(s + p)⊗t₁ᵤ pseudo-Jahn–Teller model: lowest level of a sector

A level |s⟩ (σz = −1) and three degenerate levels |i⟩ (σz = +1) are mixed by three degenerate vibrations aᵢ. Their number of quanta, N = Σaᵢ†aᵢ, has no cut-off, and in units of one quantum
H = N + 0.1σz + 0.8Σᵢ(|s⟩⟨i| + |i⟩⟨s|)(aᵢ + aᵢ†).
Enclose the lowest energy E among the states that H connects to |s⟩ with no quanta.

Bounds are rounded outwards (lower ones down, upper ones up). Gaps, misses and percentage errors come from the printed numbers.

Rotations and reflections leave one state for each N: (Σaᵢ†²)ʲ on the starting state for N = 2j, and Σaᵢ†|i⟩⟨s| on that for N = 2j+1. Raising an |s⟩ state gives Σaᵢaᵢ† = N + 3 as the squared norm, and lowering it gives N. In this chain d(n) = ⟨n|H|n⟩ and β(n) = ⟨n−1|H|n⟩², counting sites from 0.
d(2j) = 2j − 0.1, β(2j) = 0.64(2j).
d(2j+1) = (2j+1) + 0.1 = 2j + 1.1, β(2j+1) = 0.64(2j+3).
Thus d = −0.1, 1.1, 1.9, 3.1, 3.9, 5.1, 5.9, 7.1, … and β = 0, 1.92, 1.28, 3.2, 2.56, 4.48, 3.84, 5.76, ….

For any weight q > 0, a link can lower the energy by at most qψ(n)² + (β/q)ψ(n−1)², by a completed square. So H ≥ diag R, with R(n) = d(n) − q(n) − β(n+1)/q(n+1) and q(0) = 0. The weights q(2j) = 2j and q(2j+1) = 0.5(2j+3) give
R(2j) = 2j − 0.1 − 2j − 1.28 = −1.38,
R(2j+1) = 2j + 1.1 − 0.5(2j+3) − 0.64 = j − 1.04.
So R = −1.38, −1.04, −1.38, −0.04, −1.38, … and E ≥ R(0) = −1.38.

Now keep sites 0 to 6 exact. For the tail, q(2j) = 0.64(2j) and q(2j+1) = 0.64(2j+3) give
R(2j) = 2j − 0.1 − 0.64(2j) − 1 = 0.72j − 1.1,
R(2j+1) = 2j + 1.1 − 0.64(2j+3) − 1 = 0.72j − 1.82.
Beyond site 6, R(n) ≥ R(7) = 0.34 ≥ x = −1.207, so there the pivots of H − x, eliminated inwards by p(n) = d(n) − x − β(n+1)/p(n+1), are at least q(n). From q(7) = 5.76, rounding down:
p(6): 7.107 − 5.76/5.76 → 6.107
p(5): 6.307 − 3.84/6.107 → 5.678
p(4): 5.107 − 4.48/5.678 → 4.317
p(3): 4.307 − 2.56/4.317 → 3.713
p(2): 3.107 − 3.2/3.713 → 2.245
p(1): 2.307 − 1.28/2.245 → 1.736
p(0): 1.107 − 1.92/1.736 → 0.001
All are positive, so E ≥ −1.207. The state ψ = (50, −40, 20, −10, 4, −1) has Σψ² = 4617 and Σdψ² = −250 + 1760 + 760 + 310 + 62.4 + 5.1 = 2647.5, and the links subtract 2(2000√1.92 + 800√1.28 + 200√3.2 + 40√2.56 + 4√4.48) ≥ 8213.2, so ⟨H⟩ ≤ (2647.5 − 8213.2)/4617 ≤ −1.205.

The coupling lowers the level by S = d(0) − E ≈ 1.11. Each row is a separate certificate, whose pivots keep more digits than the worked ones.
last site kept | lower (pivots) | upper (chain cut there) | gap/S | time
1 | −1.39 | −1.00 | 0.35 | 2 ms
2 | −1.220 | −1.149 | 0.064 | 2 ms
4 | −1.2068 | −1.2043 | 0.0023 | 2 ms
5 | −1.20628 | −1.20590 | 3.4e-4 | 3 ms
7 | −1.2061148 | −1.2061112 | 3.2e-6 | 4 ms
9 | −1.206113259 | −1.206113239 | 1.8e-8 | 3 ms

The bound −1.38 misses by 16% of S, of which 84% is ⟨R⟩ − R(0) and 16% the dropped squares. Uncertified, ⟨N⟩ ≈ 0.596 and ⟨σz⟩ ≈ −0.267.

Second-order perturbation theory about site 0 gives −0.1 − 1.92/1.2 ≈ −1.700, which is too low by 44% of S. Fourth order adds (1.92/1.2²)(1.92/1.2 − 1.28/2) ≈ 1.280, and the sum, −0.420, is too high by 71% of S.

With the couplings scaled by λ, new round weights, and the miss and S taken from each row's upper bound:
λ | bound from the least R | E | its miss/S
0.25 | −0.20000 | [−0.19553, −0.19552] | 4.7%
0.5 | −0.5000 | [−0.4447, −0.4446] | 16%
1.5 | −2.350 | [−2.204, −2.203] | 7.0%
2 | −3.860 | [−3.433, −3.432] | 13%
3 | −7.300 | [−6.711, −6.710] | 8.9%